Casimir bounds for Ni₄Mn as a strip of 3 edge-sharing triangles

Site 1 is Mn²⁺ (s = 5/2); sites 2, 3, 4, 5 are Ni²⁺ (s = 1). H = Σ J Sᵢ·Sⱼ over 7 bonds (model values, cm⁻¹):
J = 10 on 2–4, 3–5
J = 8 on 1–2
J = 4 on 2–3, 3–4, 4–5
J = 2 on 1–3
Bound E₀, the lowest of its 486 energies, by splitting H into solvable pieces.

Bounds are rounded outwards (lower ones down, upper ones up). Gaps, the slack and its shares come from the printed numbers.

If H is a sum of pieces, E₀ is at least the sum of their lowest eigenvalues. S(A) sums the spins on the sites A, so S(A)² = Σ s(s+1) + 2Σ Sᵢ·Sⱼ. Two such spins of sizes a and b, coupled to c (written a ⊗ b → c), have S(A)·S(B) = [c(c+1) − a(a+1) − b(b+1)]/2.

Minimizing each bond, E₀ ≥ −8×1×(5/2 + 1) − 2×1×(5/2 + 1) − 3×4×1×(1 + 1) − 2×10×1×(1 + 1) = −99. That would need S₃·S(1,2,4,5) = −3.5 − 3×2 = −9.5, below its minimum −6.5.

A star is a site with some of its neighbours. A linear program shares the couplings among stars:
  4 S₃·S(2,4,5) ≥ −4×1×(3 + 1) = −16
  8 S₂·S(1,4) ≥ −8×1×(7/2 + 1) = −36
  2 S₃·S(1,5) ≥ −2×1×(7/2 + 1) = −9
  4 S₅·S(3,4) ≥ −4×1×(2 + 1) = −12
  2 S₂·S₄ ≥ −2×1×(1 + 1) = −4
Pairs in several pieces get their full J: 8 + 2 = 10 on 2–4; 2×4 + 2 = 10 on 3–5. So E₀ ≥ −16 − 36 − 9 − 12 − 4 = −77. No weights do better: ⟨Sᵢ·Sⱼ⟩ = −2.5 on 1–2, 1–3; −1 on 2–3, 3–4, 4–5; −2 on 2–4, 3–5 obeys all such inequalities at this energy. But it makes S(2,3,4)² = 6 + 2×(−2×1 − 2) = −2, below its minimum 0.

Adding triangles:
  8 S₂·S(1,4) ≥ −8×1×(7/2 + 1) = −36
  2 S₃·S(1,5) ≥ −2×1×(7/2 + 1) = −9
  4 S₃·S(2,5) ≥ −4×1×(2 + 1) = −12
  2 S(3,4,5)² ≥ 0
  2 S₂·S₄ ≥ −2×1×(1 + 1) = −4
Pairs in several pieces get their full J: 8 + 2 = 10 on 2–4; 2×4 + 2 = 10 on 3–5. Subtract the squares' s(s+1) terms, 6×2 = 12. So E₀ ≥ −36 − 9 − 12 − 4 − 12 = −73. Bicliques such as S(1,4)·S(2,3) gain nothing.

S(A)², S(B)² and S(A)·S(B) commute, so mixed pieces are solvable too, bonded or not:
  4 S₂·S(1,3,4) + (4/7) S(1,3,4)² is least at 1 ⊗ 7/2 → 5/2: 4×(−9/2) + (4/7)×(63/4) = −9
  (4/5) S₁·S(3,5) + 2 S(3,5)² is least at 5/2 ⊗ 0 → 5/2: (4/5)×0 + 2×0 = 0
  −(4/5) S₁·S(4,5) + (1/2) S(4,5)² is least at 5/2 ⊗ 2 → 9/2: −(4/5)×5 + (1/2)×6 = −1
  4 S₂·S(1,4) − (1/10) S(1,4)² is least at 1 ⊗ 7/2 → 5/2: 4×(−9/2) − (1/10)×(63/4) = −783/40
  −(1/7) S₄·S(1,3) + (1/35) S(1,3)² is least at 1 ⊗ 5/2 → 7/2: −(1/7)×(5/2) + (1/35)×(35/4) = −3/28
  3 S₄·S(3,5) + 3 S(3,5)² is least at 1 ⊗ 1 → 0: 3×(−2) + 3×2 = 0
  2 S₂·S₄ ≥ −2×1×(1 + 1) = −4
Pairs in several pieces get their full J: 2×4 = 8 on 1–2; 8/7 + 4/5 + 2/35 = 2 on 1–3; 8/7 − 1/7 − 1/5 − 4/5 = 0 on 1–4; 4/5 − 4/5 = 0 on 1–5; 2×4 + 2 = 10 on 2–4; 3 + 8/7 − 1/7 = 4 on 3–4; 6 + 4 = 10 on 3–5; 3 + 1 = 4 on 4–5. Subtract the squares' s(s+1) terms, (169/14)×2 + (1/2)×(35/4) = 1597/56. So E₀ ≥ −9 − 1 − 783/40 − 3/28 − 4 − 1597/56 = −311/5.

Any state's mean energy bounds E₀ from above. A collinear state with 2, 3 down frustrates 2–3, 4–5 and gives −20 − 2×10 − 5 − 4 + 2×4 = −41. In a coupled state Sᵢ acts as gᵢS(A) (projection theorem), with g = 1 at first. Joining A to B adds the energy K times the product S(A)·S(B), where K = Σ J gᵢgⱼ over the bonds between them:
  Align S(1,4) to 7/2: g = 2/7 for s = 1 and 5/7 for s = 5/2.
  S₃ with S₅, 1 ⊗ 1 → 0: product (0 − 2 − 2)/2 = −2, K = 10, energy −20.
  S(1,4) with S₂, 7/2 ⊗ 1 → 5/2: product (8.75 − 15.75 − 2)/2 = −4.5, K = 8×(5/7) + 10×(2/7) = 60/7, energy −270/7.
So E₀ ≤ −20 − 270/7 = −410/7, with S = 5/2 carried by S(1,2,4).

method | certified E₀ | relative gap to −59.254
7 bonds | ≥ −99.000 | 67%
+ 21 stars | ≥ −77.000 | 30%
+ 3 triangles | ≥ −73.000 | 23%
+ 2 bicliques | ≥ −73.000 | 23%
7 pieces as above | ≥ −62.200 | 5.0%
SDP, ⟨O†O⟩ ≥ 0 for O linear in the spins (10 moments, <0.1 s) | ≥ −76.090 | 28%
SDP, O quadratic (65 moments, <0.1 s) | ≥ −59.692 | 0.74%
collinear | ≤ −41.000 | 31%
coupled | ≤ −58.571 | 1.2%
diagonalization (blocks ≤ 19, <0.1 s) | −59.255 to −59.254 | 0

Uncertified ⟨Sᵢ·Sⱼ⟩ in the ground state (coupled state in brackets): −3.07 (−3.21) on 1–2, −0.81 (0.00) on 1–3, 0.11 (0.00) on 2–3, −1.39 (−1.29) on 2–4, −0.20 (0.00) on 3–4, −1.96 (−2.00) on 3–5, 0.19 (0.00) on 4–5. The last split's slack, −59.254 + 62.2 = 2.946, divides among its pieces by how far their means in that state (from unrounded correlations) exceed their minima:
piece | mean | minimum | share
2 S₂·S₄ | −2.78 | −4 | 41%
−0.8 S₁·S(4,5) + 0.5 S(4,5)² | −0.38 | −1 | 21%
4 S₂·S(1,3,4) + (4/7) S(1,3,4)² | −8.43 | −9 | 19%
3 S₄·S(3,5) + 3 S(3,5)² | 0.21 | 0 | 7%
4 S₂·S(1,4) − 0.1 S(1,4)² | −19.40 | −19.575 | 6%
0.8 S₁·S(3,5) + 2 S(3,5)² | 0.11 | 0 | 4%
−(1/7) S₄·S(1,3) + (1/35) S(1,3)² | −0.064 | −3/28 | 1%
Rounding makes the shares total 99%.

Diagonalization finds S = 5/2 for the ground state. It puts other total spins, led by 3/2, above −55.948, so at least 3.306 cm⁻¹ higher.